Onsager's bound for 50 ions in an anisotropic harmonic trap

50 classical point ions move in three dimensions: 40 of kind A (charge q = 1) and 10 of kind B (charge q = 13). A pair at distance r has the energy qq′/r, and the trap gives each particle q(2x² + 3y² + 4z²)/2. Enclose the lowest energy E₀.

Bounds are rounded outwards (lower ones down, upper ones up), and the balanced spring constants down. Gaps come from the printed bounds.

Onsager's idea is to smear each charge over a ball of radius a. By Newton's theorem that can only lower the repulsions, and it adds the self-energy 3q²/(5a). The result is a charged fluid, whose energy is convex in its density, so it can't lie below the fluid's equilibrium.

The fluid. A uniform ellipsoid with charge Q = 170 cancels the trap if its semi-axes have the product 3Q/9 = 170/3 and its depolarizing factors are 2/9, 1/3 and 4/9. The semi-axes X, Y, Z = 5.17883, 3.75193, 2.91637 balance spring constants of 1.99999, 2.99999, 3.99998, just below the true ones, which keeps the bound valid. Its energy is 0.9Q² R_F(X², Y², Z²) = 26010 × 0.2546901 ≈ 6624.490, with Carlson's elliptic integral.

Smearing also raises a particle's trap energy by (9/10)qa². The two costs are least at a³ = (1/3)q, when the ball has the fluid's density, and then total 0.9q²/a. The table uses the unrounded a.
kind | a | cost each | cost in all
A | 0.6934 | 1.29802 | 51.921
B | 1.6303 | 93.29432 | 932.943
Subtracting 984.864 gives E₀ ≥ 5639.62.

The best of 300 numerical descents gives 5639.62 ≤ E₀ ≤ 5648.73. Smearing adds 72.95 to each of its second moments Σqx², which the table compares with the fluid's.
axis | fluid's edge | farthest particle | fluid's moment | crystal's | smeared crystal's
x | 5.18 | 4.62 | 911.9 | 842.8 | 915.8
y | 3.75 | 3.02 | 478.6 | 404.8 | 477.8
z | 2.92 | 2.30 | 289.2 | 216.5 | 289.5

Overlapping balls account for 12.0% of the gap (uncertified, from unrounded values): 41 AA pairs within 1.39, the closest at 1.05 (0.3%); 84 AB pairs within 2.32, the closest at 1.93 (2.8%) and 22 BB pairs within 3.26, the closest at 2.75 (8.9%). The rest is the smeared crystal's energy above the fluid's. Relative to the correlation energy, 975.8, by which the crystal undercuts the 6624.490 of the fluid, the gap is 0.93%. Other shapes, each at its best size, do no better:
smearing | lower bound | gap
hollow spheres | 5590.4 | 6.0%
Gaussian clouds | 5606.2 | 4.4%
balls of one radius, 1.503 | 5588.2 | 6.2%

By the virial theorem the trap holds a third of E₀, so in any ground state its energy is between 1879.87 and 1882.91.